Partition function of an Ising spin glass on a bipyramid over a 9-gon

Spins σ = ±1 on sites a to k have H = −ΣJσσ′ over 27 bonds.
J = 1: ac, ad, ah, ai, bc, bj, ck, dk, ef, fg, fk, gk, ik, jk
J = −1: ab, ae, af, bk, gh, hi, ij
J = 3: de, ek
J = −3: ag, aj, cd, hk
Bound ln Z at kT = 3.

Bounds are rounded outwards (lower ones down, upper ones up), and the gaps between them come from the printed numbers.

As a trial state, keep only the tree ag, aj, bj, cd, de, ek, fk, gk, hk, ij. Correlations multiply along it, with t₁ = tanh(1/3) = 0.3215 and t₃ = tanh(1) = 0.7616, so the other bonds' J⟨σσ⟩ are: ab via j, t₁t₃; ac via gked, t₁t₃⁴; ad via gke, −t₁t₃³; ae via gk, t₁t₃²; af via gk, t₁²t₃; ah via gk, t₁t₃²; ai via j, t₁t₃; bc via jagked, −t₁²t₃⁵; bk via jag, −t₁²t₃²; ck via de, −t₃³; dk via e, t₃²; ef via k, t₁t₃; fg via k, t₁²; gh via k, t₁t₃; hi via kgaj, −t₁²t₃³; ik via jag, −t₁²t₃²; jk via ag, t₁t₃². Gibbs–Bogoliubov adds (t₁² + 4t₁t₃ + t₃² + t₁²t₃ + 3t₁t₃² − t₃³ − 2t₁²t₃² − t₁t₃³ − t₁²t₃³ + t₁t₃⁴ − t₁²t₃⁵)/T to 11 ln 2 + 6 ln cosh(1) + 4 ln cosh(1/3), so ln Z ≥ 10.989. Retuning the tree's correlations gives 11.601, with gk moving most, to 0.95.

If a random tree contains each bond with probability ρ, then H is the mean of tree models with couplings J/ρ, and convexity bounds ln Z from above. With the three trees
ab, ac, ah, cd, de, fg, gk, hi, ik, jk
ad, ag, bc, bj, cd, dk, ef, fk, gh, ij
ae, af, ag, ai, aj, bk, ck, de, ek, hk
equally likely, ln Z ≤ 11 ln 2 + 7 ln cosh(1) + 2 ln cosh(3/2) + ln cosh(3) ≤ 14.682. Weighting all spanning trees by Π|J| makes ρ = |J| times the effective resistance: it runs from about 0.22 on dk to about 0.65 on cd. The unrounded values give 14.538.

Any n sites can hold Σρ ≤ n − 1, and within that limit the best ρ evens out |J|/ρ. The densest part is the whole graph, with Σ|J| = 39 for ten tree bonds. So ln Z ≤ 11 ln 2 + 10 ln cosh(13/10) ≤ 14.410, whatever the signs.

Splitting Z by the relative signs of some spins merges them into one, which feels the sum of their fields. Each line bounds one branch's ln Z with its own best ρ, after any constant ΣJσσ′/T among the merged spins.
a = k: field −2b + 2c + 2d + 2e − 2g − 2h + 2i − 2j; 10 ln 2 + 3 ln cosh(4/3) + 5 ln cosh(1) + ln cosh(2/3) ≤ 11.430
a = −k: field −4e − 2f − 4g + 4h − 4j; 10 ln 2 + 2 ln cosh(3/2) + 3 ln cosh(4/3) + 2 ln cosh(1) + 2 ln cosh(2/3) ≤ 12.047
a = k = d: field −2b − c + 5e − 2g − 2h + 2i − 2j; 2/3 + 9 ln 2 + ln cosh(5/3) + 5 ln cosh(14/15) + 2 ln cosh(2/3) ≤ 10.2484
a = k = −d: field −2b + 5c − e − 2g − 2h + 2i − 2j; −2/3 + 9 ln 2 + ln cosh(5/3) + 5 ln cosh(1) + 2 ln cosh(1/2) ≤ 8.9894
a = −k = d: field −3c − e − 2f − 4g + 4h − 4j; 9 ln 2 + 2 ln cosh(3/2) + ln cosh(4/3) + 2 ln cosh(1) + 3 ln cosh(2/3) ≤ 10.1466
a = −k = −d: field 3c − 7e − 2f − 4g + 4h − 4j; 9 ln 2 + ln cosh(7/3) + 2 ln cosh(3/2) + 2 ln cosh(4/3) + ln cosh(1) + 2 ln cosh(2/3) ≤ 11.8623
The table sums Z over these branches and those of further splits, giving each its own retuned tree for the lower bound. The spins are picked greedily for the upper bound, in an untimed search. Gaps are relative to ln Z − 11 ln 2, which by enumeration is 4.174.
spins merged | ln Z ≥ | ln Z ≤ | gap | time
ak | 11.715 | 12.479 | 18% | 0.09 s
akd | 11.733 | 12.224 | 12% | 0.2 s
akdi | 11.753 | 12.051 | 7.1% | 0.3 s
akdib | 11.784 | 11.905 | 2.9% | 0.4 s
akdibg | 11.794 | 11.823 | 0.69% | 0.6 s
akdibge | 11.798 | 11.799 | 0.024% | 0.1 s

Of 18 rings of 3 bonds, abc, acd, ade, ahi, bck, bjk, cdk and ijk are frustrated; of 54 rings of 4 bonds, 26 are frustrated. Enumeration gives the levels −27 (×8), −23 (×10), −21 (×6), −19 (×28), … and ln Z = 11.799. Bethe's choice ρ = 1 gives 11.373, which the bounds already show to be too low. At other temperatures, without branching, ln Z is bounded as follows.
T | tree ≥ | exact | reweighted ≤
12 | 7.83 | 7.89 | 8.15
6 | 8.54 | 8.72 | 9.61
3/2 | 20.12 | 20.20 | 26.75
3/4 | 38.08 | 38.09 | 52.70